Lehmann's bounds on four ¹Σ⁺ levels of Li₂He₂⁸⁺ (line with spacings R, 2R and R, R = 1 bohr)

Two electrons move in the continuum around fixed nuclei: Li(1), He(1), Li(2) and He(2) lie on a line in that order, with spacings R, 2R and R, where R = 1. In atomic units Ĥ = h₁ + h₂ + 1/r₁₂, with h = −∇²/2 − 3/r_Li(1) − 2/r_He(1) − 3/r_Li(2) − 2/r_He(2). Energies omit the nuclear repulsion, 2·6/1 + 6/2 + 4/3 + 9/3 + 6/4 ≈ 20.833. The point group is C∞v, of whose rotations about the z axis only multiples of 45° are used to sort the states. In the sector ¹Σ⁺ (totally symmetric), the levels are E₀ ≤ E₁ ≤ …, with each multiplet counted once. Enclose the lowest few together.

Energy bounds are rounded outwards (lower ones and ρ down, upper ones up), and certified gaps are rounded up. Heights above E₀ and their percentages come from the printed bounds.

The states of h below −2.49 are counted by the eigenvalues above 1 of its Birman–Schwinger kernel. Expanding that in 2024 Sturmians, with a bound on the rest, shows that eigenvalue number 24 is at most 0.991, so there are only 23: 9×σ + 5×π + 2×δ. Gaussian orbitals |i⟩ approximate those, and σ + 2×π more allow for correlation. Bounds on their residuals prove h ≥ Σ eᵢ|i⟩⟨i| − 2.49(1 − P), where P projects on all 28. These are the main ones used below, with their radius about the centre of charge, their mean inverse distance from each kind of centre (which shows where they sit) and their e:

orbital | √⟨r²⟩ | ⟨1/r_Li(1)⟩ | ⟨1/r_He(1)⟩ | ⟨1/r_Li(2)⟩ | ⟨1/r_He(2)⟩ | e
1σ | 1.32 | 0.33 | 0.49 | 2.94 | 1.13 | −8.601
2σ | 1.78 | 2.66 | 1.35 | 0.38 | 0.27 | −8.282
3σ | 1.37 | 1.33 | 1.84 | 0.54 | 0.42 | −6.218
4σ | 2.01 | 0.36 | 0.51 | 1.21 | 2.02 | −5.651

Without repulsion a configuration has its bare energy, the sum of its e. A state with an electron outside P is only known to lie above −8.601 − 2.49 = −11.091, a ceiling on every bound from these orbitals. Bazley's projection restores part of the repulsion: by Cauchy–Schwarz, 1/r₁₂ is at least the operator that is (Q r₁₂ Q)⁻¹ on a set Q of configurations and 0 elsewhere, so that replacement lowers every level.

Alone in Q, a configuration is lifted by 1/⟨r₁₂⟩, which is less than its true ⟨1/r₁₂⟩, while the others stay at their bare energies. The lowest few are:

sector | configuration | bare | ⟨r₁₂⟩ | bare + 1/⟨r₁₂⟩ | ⟨1/r₁₂⟩
¹Σ⁺ | (1σ)² | −8.601 − 8.601 = −17.202 | 0.7498 | −15.87 | 1.84
¹Σ⁺ | 1σ 2σ | −8.601 − 8.282 = −16.883 | 2.893 | −16.54 | 0.375
¹Σ⁺ | (2σ)² | −8.282 − 8.282 = −16.564 | 0.8162 | −15.34 | 1.69
¹Σ⁺ | 1σ 3σ | −8.601 − 6.218 = −14.819 | 2.218 | −14.37 | 0.545
¹Σ⁺ | 2σ 3σ | −8.282 − 6.218 = −14.500 | 1.144 | −13.63 | 1.37
¹Σ⁺ | 1σ 4σ | −8.601 − 5.651 = −14.252 | 1.141 | −13.38 | 1.26
¹Σ⁺ | 2σ 4σ | −8.282 − 5.651 = −13.933 | 3.396 | −13.64 | 0.394

That projection supplies a ρ ≤ Eₙ. Take the lowest n Ritz functions ψ of K correlated Gaussians, with upper bounds λ and residuals r = (Ĥ − λ)ψ. If their matrix of (Ĥ − x)(Ĥ − ρ) has k negative eigenvalues, then at least k levels lie between x and ρ, so Eₙ₋ₖ > x. That is Lehmann's bound. Even with half its kinetic energy, h is certified to stay above −16.6. So with T the electrons' kinetic energy and any s > 0, Ĥ + c ≥ (T + s)/2 for c = 33.2 + s/2. Dividing the product by Ĥ + c gives a weighted bound, in which (ρ + c)μ takes the place of ‖r‖² when x is near λ, for a certified μ ≥ 2⟨r|(T + s)⁻¹|r⟩. For comparison, "one by one" estimates the gap from applying that to single functions from the top down, each taking as its ρ the better of the result for the level above and Bazley's bound on it.

¹Σ⁺ has 10·11/2 (σ⊗σ) + 7·8/2 (π⊗π) + 2·3/2 (δ⊗δ) = 86 configurations. With Q made from the lowest orbitals:

orbitals | size of Q | E₀ ≥ | E₁ ≥ | E₂ ≥ | E₃ ≥ | E₄ ≥
1 | 1 | −16.883 | −16.564 | −15.869 | −14.819 | −14.500
2 | 3 | −16.542 | −15.845 | −15.320 | −14.819 | −14.500
3 | 6 | −16.534 | −15.842 | −15.279 | −14.351 | −14.252
4 | 10 | −16.532 | −15.807 | −15.272 | −14.345 | −13.723
7 | 16 | −16.531 | −15.766 | −15.264 | −14.334 | −13.722
11 | 31 | −16.531 | −15.754 | −15.235 | −14.325 | −13.720
23 | 63 | −16.531 | −15.744 | −15.223 | −14.323 | −13.717
24 | 73 | −16.531 | −15.715 | −15.222 | −14.320 | −13.717
28 | 86 | −16.530 | −15.691 | −15.203 | −14.320 | −13.717

Take n = 4, ρ = −13.717, s = 10 and c = 38.2. In brackets is each Ritz value's gap to its weighted lower bound, with both rounded outwards:

K | λ₀ | λ₁ | λ₂ | λ₃ | seconds
8 | −16.141 (20.934) | −14.541 (14.331) | −14.538 (10.183) | −13.748 (6.680) | 0.4
16 | −16.263 (9.697) | −15.236 (4.726) | −14.875 (3.974) | −14.025 (4.578) | 0.8
32 | −16.434 (1.710) | −15.406 (1.730) | −14.931 (2.108) | −14.209 (2.457) | 1.7
64 | −16.466 (0.172) | −15.443 (0.298) | −14.988 (0.389) | −14.252 (1.073) | 4.8
128 | −16.474 (0.026) | −15.451 (0.043) | −14.996 (0.077) | −14.264 (0.171) | 12
256 | −16.4752 (0.0027) | −15.4523 (0.0043) | −14.9978 (0.0082) | −14.266 (0.020) | 47

At K = 256, the certified gaps compare with the estimates from the matrix's diagonal alone:

level | ‖r‖²/(ρ − λ) | unweighted gap | μ(ρ + c)/(ρ − λ) | weighted gap | one by one
E₀ | 2.55/2.7582 ≈ 0.92 | 2.1 | 0.000291·24.483/2.7582 ≈ 0.0026 | 0.0027 | 0.0066
E₁ | 2.31/1.7353 ≈ 1.3 | 1.8 | 0.000295·24.483/1.7353 ≈ 0.0042 | 0.0043 | 0.016
E₂ | 2.10/1.2808 ≈ 1.6 | 1.8 | 0.000424·24.483/1.2808 ≈ 0.0081 | 0.0082 | 0.014
E₃ | 2.21/0.549 ≈ 4.0 | 2.4 | 0.000434·24.483/0.549 ≈ 0.019 | 0.020 | 0.019

Unweighted, λ − ‖r‖²/(ρ − λ) is lower for the top function (about −18.27) than for the first (−17.40), and counting down from ρ gives the lowest bound to E₀.

level | leading configurations (uncertified) | best enclosure | height above E₀
E₀ | 1σ 2σ 98% | [−16.4779, −16.4752] | —
E₁ | (1σ)² 95% | [−15.4566, −15.4523] | [1.0186, 1.0256] (±0.34%)
E₂ | (2σ)² 94% | [−15.0060, −14.9978] | [1.4692, 1.4801] (±0.37%)
E₃ | 1σ 3σ 97% | [−14.286, −14.266] | [2.1892, 2.2119] (±0.52%)